Two-dimensional C₂¹¹⁺ at a bond length of 0.2, odd in z: a lower bound from the local energy, built term by term

An electron moves in the xz plane around two fixed nuclei on the z axis: A, of charge 6, at z = −0.1, and B, of charge 6, at z = 0.1. Its distances are a from A and b from B. E is the lowest level that is odd in z. In atomic units, without the constant Coulomb energy between A and B,
  H = −∇²/2 + V, with V = −6/a − 6/b.
A large variational calculation gives E ≈ −78.504 (computed), and the continuum for this symmetry starts at 0. The task is to prove a lower bound without a basis set.

The configurations are |a − b| ≤ 0.2 ≤ a + b. Let c = (a² + b² − 0.04)/(2ab), the cosine of the angle between the directions to A and B. Also z = (a² − b²)/0.4. The lowest state is unique and has no nodes beyond those that its symmetry forces, so it is χ times a function of a and b that is symmetric in a and b, where χ = z. As ∇²χ = 0, ∇²(χf) = χΔf, where Δf = ∇²f + 2∇χ·∇f/χ. Then
  |∇a|² = 1, |∇b|² = 1, ∇a·∇b = c, Δa = 1/(5az) + 3/a, Δb = 3/b − 1/(5bz).

The local energy of φ = χ exp(−S) is
  W = Hφ/φ = V + ΔS/2 − |∇S|²/2.
For any state ψ of this form, integration by parts gives ⟨ψ|H − W|ψ⟩ = ∫|∇ψ − ψ∇φ/φ|²/2 ≥ 0, so E ≥ inf W (Barta's inequality). Here S must be finite inside the region. It may have cusps, but no kink across a line, which would add a delta function to W. W is concave in the coefficients of S, so optimizing them is a convex problem with one constraint for each configuration, and only a few constraints are active. Adding a multiple of f to S changes W at the rate Δf/2 − ∇S·∇f. It can raise the best bound by at most its coefficient times the sum of these rates, weighted by the active constraints' Lagrange multipliers. Limits are for ε → 0⁺. Where W diverges, the constraint is that its leading coefficient is not negative, and the rates are those of that coefficient. The rates use the printed coefficients. Multipliers and optimized values are only computed. The multipliers add up to 1, apart from those where W diverges, and negligible ones are left out. “Proved” means that W ≥ the bound, with its denominators cleared, was verified rigorously for all configurations by Bernstein subdivision. Proved bounds are rounded down, and the gaps and their percentages come from the bounds and E as printed.

Start with S = α(a + b), for which
  W = α/(10az) − α/(10bz) + 3(α − 4)/(2a) + 3(α − 4)/(2b) − α² − α²c.
With α = 12, E ≥ −290 is proved, which leaves a gap of 210 to the computed E.
At the optimum, the active constraints are:
  (1) a = 1/ε + 0.2, b = 1/ε (far away, on the axis, on the side of B): W → −2α², multiplier 1
  (2) a = 0.2 + ε, b = ε (at B): εW → α/2 − 6, multiplier 96

Each new term comes from a scan of simple ones, with constants sized from the variational wave function. Every candidate in turn is added, with all the coefficients roughly optimized, and one is picked by how much of the gap it closes, with a penalty for a long Δf. The other candidates shown are sampled afterwards, favouring those that gain, but leaving out any that beat it or nearly tie. Pairs of the candidates shown are tried too, though some may be skipped. A pair is kept only if it looks clearly better than those tried that include the term picked and have no tiny coefficient. The search also tries dropping a term that it added earlier, or changing any constant in it. These tries are reported only when they are adopted.

Round 1. About 30 candidates are tried for a term βf, including these:
  f = ln(0.1 + a + b), Δf = 1/(5az(0.1 + a + b)) − 1/(5bz(0.1 + a + b)) + 3/(a(0.1 + a + b)) + 3/(b(0.1 + a + b)) − 2(1 + c)/(0.1 + a + b)².
  f = 1/(a + b), Δf = −1/(ab(a + b)).
  f = a/(0.5 + a) + b/(0.5 + b), Δf = 1/(5az(0.5 + a)) + 3/(a(0.5 + a)) − 1/(5z(0.5 + a)²) − 5/(0.5 + a)² + 2a/(0.5 + a)³ − 1/(5bz(0.5 + b)) + 3/(b(0.5 + b)) + 1/(5z(0.5 + b)²) − 5/(0.5 + b)² + 2b/(0.5 + b)³.
  f = 1/(a² + b²), Δf = −8/(25(a² + b²)³).
With all the coefficients optimized again:
  f | rates at (1), (2) | weighted sum | best β | bound
  ln(0.1 + a + b) | 0, 1.7 | 160 | 1.9 | −121
  1/(a + b) | 0, −13 | −1200 | −0.17 | −138
  a/(0.5 + a) + b/(0.5 + b) | 0, 1 | 96 | 4.2 | −89
  1/(a² + b²) | 0, 0 | 0 | no gain (meaning under about 1% of what is left to gain)
Keep a/(0.5 + a) + b/(0.5 + b), so that S = α(a + b) + β(a/(0.5 + a) + b/(0.5 + b)).
With β = 4.2 and α = 3.76, E ≥ −89.4 is proved, which leaves a gap of 11.
At the optimum, the active constraints are:
  (1) a = 0.3, b = 0.1 (on the axis, on the side of B): multiplier 0.66
  (2) a = 0.1825, b = 0.0175 (between A and B, on the side of B): multiplier 0.34

Round 2. About 30 candidates are tried for a term γf, including these:
  f = ln(a + b), Δf = 1/(5az(a + b)) − 1/(5bz(a + b)) + 3/(a(a + b)) + 3/(b(a + b)) − 2(1 + c)/(a + b)².
  f = ln(0.02 + ab), Δf = −2(3 − 100a² + 100ab − 100b² − 2500a³b − 2500ab³)/(ab(1 + 50ab)²).
  f = (a − b)⁶, Δf = 6(a − b)⁵/(5az) + 6(a − b)⁵/(5bz) + 18(a − b)⁵/a − 18(a − b)⁵/b + 60(1 − c)(a − b)⁴.
  f = (a − b)², Δf = 2a/(5bz) − 2b/(5az) + 16 − 6a/b − 6b/a − 4c.
  f = 1/(a + b).
  f = a² + b², Δf = 16. It makes ε²W → −8γ² at a = 1/ε + 0.2, b = 1/ε, so γ = 0.
With all the coefficients optimized again:
  f | rates at (1), (2) | weighted sum | best γ | bound
  ln(a + b) | −54, 160 | 19 | 0.30 | −86.3
  ln(0.02 + ab) | −72, 49 | −31 | −0.20 | −85.6
  (a − b)⁶ | −0.0064, 0.048 | 0.012 | 86 | −88.4
  (a − b)² | −1.3, 5.7 | 1.1 | 1.0 | −88.8
  1/(a + b) | 170, −780 | −150 | −0.040 | −85.1
Some of their pairs, including the one that looked best, as γf + δg:
  f | g | best γ, δ | bound
  (a − b)⁶ | 1/(a + b) | −170, −0.055 | −84.9
  (a − b)⁶ | (a − b)² | 80, 0.68 | −88.2
  ln(a + b) | (a − b)² | 0.93, −5.2 | −79.3
  (a − b)² | 1/(a + b) | −3.0, −0.082 | −80.2
Keep ln(a + b) and (a − b)², so that S = α(a + b) + β(a/(0.5 + a) + b/(0.5 + b)) + γ ln(a + b) + δ(a − b)².
With δ = −5.2, γ = 0.93, β = −0.44 and α = 6.16, E ≥ −79.29 is proved, which leaves a gap of 0.79.
At the optimum, the active constraints are:
  (1) a = 0.234, b = 0.081 (on the side of B): multiplier 0.91
  (2) a = 0.1945, b = 0.0055 (between A and B, on the side of B): multiplier 0.09

Round 3. About 25 candidates are tried for a term ηf, including these:
  f = 1/(a² + b²).
  f = 1/(a + b).
  f = ab/(a + b), Δf = −(2 − 75a² + 75ab − 75b²)/(25ab(a + b)).
  f = (a − b)⁴, Δf = 4(1 − 30a² + 60ab − 30b²)(a − b)²/(5ab).
  f = ab, Δf = −a/(5bz) + b/(5az) + 3a/b + 3b/a + 2c. It makes ε²W → −2η² at a = 1/ε + 0.2, b = 1/ε, so η = 0.
  f = ln(a² + b²), Δf = 16/(a² + b²) − 4a²/(a² + b²)² − 4b²/(a² + b²)² − 8abc/(a² + b²)².
With all the coefficients optimized again:
  f | rates at (1), (2) | weighted sum | best η | bound
  1/(a² + b²) | 1500, −3900 | 1000 | 0.00031 | −78.95
  1/(a + b) | 187, −2340 | −40 | −0.012 | −79.05
  ab/(a + b) | −4.7, 68 | 1.8 | 0.29 | −79.02
  (a − b)⁴ | 0.17, −0.77 | 0.085 | 3.6 | −78.97
  ln(a² + b²) | −48, 200 | −26 | −0.021 | −78.81
Some of their pairs, including the one that looked best, as ηf + ζg:
  f | g | best η, ζ | bound
  ab/(a + b) | (a − b)⁴ | 0.27, 3.1 | −78.63
  1/(a + b) | ln(a² + b²) | −0.0043, −0.020 | −78.79
  1/(a + b) | ab/(a + b) | −0.0047, 0.25 | −78.98
  1/(a + b) | (a − b)⁴ | −0.017, 3.6 | −78.58
Keep 1/(a + b) and (a − b)⁴, so that S = α(a + b) + β(a/(0.5 + a) + b/(0.5 + b)) + γ ln(a + b) + δ(a − b)² + η/(a + b) + ζ(a − b)⁴.
With ζ = 3.6, η = −0.017, δ = −4.97, γ = 0.725, β = −0.0027 and α = 6.0864, E ≥ −78.584 is proved, which leaves a gap of 0.080.
At the optimum, the active constraints are:
  (1) a = 0.261, b = 0.114 (on the side of B): multiplier 0.4
  (2) a = 0.181, b = 0.035 (on the side of B): multiplier 0.3
  (3) a = 0.29, b = 0.09 (on the axis, on the side of B): multiplier 0.2
  (4) a = 0.208, b = 0.008 (on the axis, on the side of B): multiplier 0.1

Round 4. The term a/(0.5 + a) + b/(0.5 + b) now adds little, as the others alone can reach −78.582.
Drop it, so that S = α(a + b) + γ ln(a + b) + δ(a − b)² + η/(a + b) + ζ(a − b)⁴.
With ζ = 3.6, η = −0.017, δ = −4.967, γ = 0.725 and α = 6.083, E ≥ −78.585 is proved, which leaves a gap of 0.081.
At the optimum, the active constraints are:
  (1) a = 0.261, b = 0.115 (on the side of B): multiplier 0.43
  (2) a = 0.181, b = 0.035 (on the side of B): multiplier 0.3
  (3) a = 0.29, b = 0.09 (on the axis, on the side of B): multiplier 0.17
  (4) a = 0.208, b = 0.008 (on the axis, on the side of B): multiplier 0.1

Round 5. About 25 candidates are tried for a term βf, including these:
  f = a² + b². It makes ε²W → −8β² at a = 1/ε + 0.2, b = 1/ε, so β = 0.
  f = ln(0.01 + a²) + ln(0.01 + b²), Δf = 2/(5z(0.01 + a²)) + 8/(0.01 + a²) − 4a²/(0.01 + a²)² − 2/(5z(0.01 + b²)) + 8/(0.01 + b²) − 4b²/(0.01 + b²)².
  f = ln(0.05 + a² + b²), Δf = 128(3 + 25a² + 25b²)/(1 + 20a² + 20b²)².
  f = (a − b)⁶.
With all the coefficients optimized again:
  f | rates at (1), (2), (3), (4) | weighted sum | best β | bound
  ln(0.01 + a²) + ln(0.01 + b²) | −121, 157, −113, 107 | −13 | no gain
  ln(0.05 + a² + b²) | −31, 68, −45, −16 | −2.2 | no gain
  (a − b)⁶ | 0.00532, 0.0252, −0.00736, −0.115 | −0.0029 | −5.7 | −78.567
Keep (a − b)⁶, so that S = α(a + b) + γ ln(a + b) + δ(a − b)² + η/(a + b) + ζ(a − b)⁴ + β(a − b)⁶.
With β = −6, ζ = 4.18, η = −0.017, δ = −4.9866, γ = 0.725 and α = 6.0821, E ≥ −78.568 is proved, which leaves a gap of 0.064.

In all, S = 6.0821(a + b) + 0.725 ln(a + b) − 4.9866(a − b)² − 0.017/(a + b) + 4.18(a − b)⁴ − 6(a − b)⁶
gives E ≥ −78.568. The gap is 0.030% of the first one, and 0.082% of the binding energy. Optimized, all the terms give −78.567, and leaving out one that was added earlier would give:
  without ln(a + b): −88.7
  without (a − b)²: −82.3
  without 1/(a + b): −78.95
  without (a − b)⁴: −78.683